Casimir bounds for Cu₆ as a closed ladder of 3 rungs with crossed diagonals

All 6 sites are Cu²⁺ (s = 1/2). H = Σ J Sᵢ·Sⱼ over 15 bonds (model values, cm⁻¹):
J = 30 on 1–2, 1–3, 2–3, 4–5, 4–6, 5–6
J = 20 on 1–4, 2–5, 3–6
J = −20 on 1–5, 1–6, 2–4, 2–6, 3–4, 3–5
Bound E₀, the lowest of its 64 energies, by splitting H into solvable pieces.

Bounds are rounded outwards (lower ones down, upper ones up). Gaps come from the printed bounds.

If H is a sum of pieces, E₀ is at least the sum of their lowest eigenvalues. S(A) sums the spins on the sites A, so S(A)² = Σ s(s+1) + 2Σ Sᵢ·Sⱼ. Two such spins of sizes a and b, coupled to c (written a ⊗ b → c), have S(A)·S(B) = [c(c+1) − a(a+1) − b(b+1)]/2. Images are under the 12 symmetries generated by (2 3)(5 6), (1 2)(4 5) and (1 4)(2 5)(3 6).

Minimizing each bond, E₀ ≥ −6×30×(1/2)×(1/2 + 1) − 3×20×(1/2)×(1/2 + 1) − 6×20×(1/2)×(1/2) = −210. That would need S₁·S(2,3,4) = −3×0.75 = −2.25, below its minimum −1.25.

A star is a site with some of its neighbours. A linear program shares the couplings among stars:
  10 S₁·S(2,3,4) ≥ −10×(1/2)×(3/2 + 1) = −12.5; likewise S₂·S(1,3,5), S₃·S(1,2,6), S₄·S(1,5,6), S₅·S(2,4,6) and S₆·S(3,4,5)
  5 S₁·S(2,3) ≥ −5×(1/2)×(1 + 1) = −5; likewise S₂·S(1,3), S₃·S(1,2), S₄·S(5,6), S₅·S(4,6) and S₆·S(4,5)
  −20 S₁·S₅ ≥ −20×(1/2)×(1/2) = −5; likewise S₁·S₆, S₂·S₄, S₂·S₆, S₃·S₄ and S₃·S₅
Pairs in several pieces get their full J: 2×10 + 2×5 = 30 on 1–2; 2×10 = 20 on 1–4 (and pairs equivalent by symmetry). So E₀ ≥ −6×12.5 − 6×5 − 6×5 = −135. No weights do better: ⟨Sᵢ·Sⱼ⟩ = −0.5 on 1–2, 1–3, 2–3, 4–5, 4–6, 5–6; −0.25 on 1–4, 2–5, 3–6; 0.25 on 1–5, 1–6, 2–4, 2–6, 3–4, 3–5 obeys all such inequalities at this energy. But it makes S(1,2,3)² = 2.25 + 2×(−3×0.5) = −0.75, below its minimum 0.75.

Adding cliques:
  10 S₁·S(2,3,4) ≥ −10×(1/2)×(3/2 + 1) = −12.5; likewise S₂·S(1,3,5), S₃·S(1,2,6), S₄·S(1,5,6), S₅·S(2,4,6) and S₆·S(3,4,5)
  5 S(1,2,3)² ≥ 5×(1/2)×(3/2) = 3.75; likewise S(4,5,6)²
  −20 S₁·S₅ ≥ −20×(1/2)×(1/2) = −5; likewise S₁·S₆, S₂·S₄, S₂·S₆, S₃·S₄ and S₃·S₅
Pairs in several pieces get their full J: 3×10 = 30 on 1–2; 2×10 = 20 on 1–4 (and pairs equivalent by symmetry). Subtract the squares' s(s+1) terms, 30×0.75 = 22.5. So E₀ ≥ −6×12.5 + 2×3.75 − 6×5 − 22.5 = −120. Bicliques such as S(1,2)·S(3,4,5,6) gain nothing.

S(A)², S(B)² and S(A)·S(B) commute, so mixed pieces are solvable too, bonded or not:
  10 S₁·S(2,3,4) + (5/3) S(2,3,4)² is least at 1/2 ⊗ 3/2 → 1: 10×(−5/4) + (5/3)×(15/4) = −25/4 [6 images]
  −(40/3) S₁·S(5,6) + (10/3) S(5,6)² is least at 1/2 ⊗ 1 → 3/2: −(40/3)×(1/2) + (10/3)×2 = 0 [6 images]
Pairs in several pieces get their full J: 2×10 + 20/3 + 10/3 = 30 on 1–2; 2×10 = 20 on 1–4; 2×10/3 − 2×40/3 = −20 on 1–5 (and pairs equivalent by symmetry). Subtract the squares' s(s+1) terms, 70×(3/4) = 105/2. So E₀ ≥ −6×25/4 − 105/2 = −90.

Any state's mean energy bounds E₀ from above. A collinear state with 2, 3, 4 down frustrates 2–3, 2–6, 3–5, 5–6 and gives −4×7.5 − 7×5 + 2×5 + 2×7.5 = −40. In a coupled state Sᵢ acts as gᵢS(A) (projection theorem), with g = 1 at first. Joining A to B adds the energy K times the product S(A)·S(B), where K = Σ J gᵢgⱼ over the bonds between them:
  Align S(1,5) to 1: g = 1/2, inner bonds −20×0.25 = −5.
  Align S(2,4) to 1: g = 1/2, inner bonds −20×0.25 = −5.
  S₃ with S₆, 1/2 ⊗ 1/2 → 0: product (0 − 0.75 − 0.75)/2 = −0.75, K = 20, energy −15.
  S(1,5) with S(2,4), 1 ⊗ 1 → 0: product (0 − 2 − 2)/2 = −2, K = 2×30×(1/2)×(1/2) + 2×20×(1/2)×(1/2) = 25, energy −50.
So E₀ ≤ −2×5 − 15 − 50 = −75, with S = 0.

method | certified E₀ | relative gap to −89.9999
15 bonds | ≥ −210.000 | 133%
+ 156 stars | ≥ −135.000 | 50%
+ 42 cliques | ≥ −120.000 | 33%
+ 130 bicliques | ≥ −120.000 | 33%
12 pieces as above | ≥ −90.000 | <0.001%
SDP, ⟨O†O⟩ ≥ 0 for O linear in the spins (3 moments, <0.1 s) | ≥ −157.501 | 75%
SDP, O quadratic (11 moments, <0.1 s) | ≥ −90.0001 | <0.001%
collinear | ≤ −40.000 | 56%
coupled | ≤ −75.000 | 17%
diagonalization (blocks ≤ 9, <0.1 s) | −90.0001 to −89.9999 | 0

Diagonalization finds S = 0 for the ground state. It puts other total spins, led by 1, above −67.292, so at least 22.7079 cm⁻¹ higher.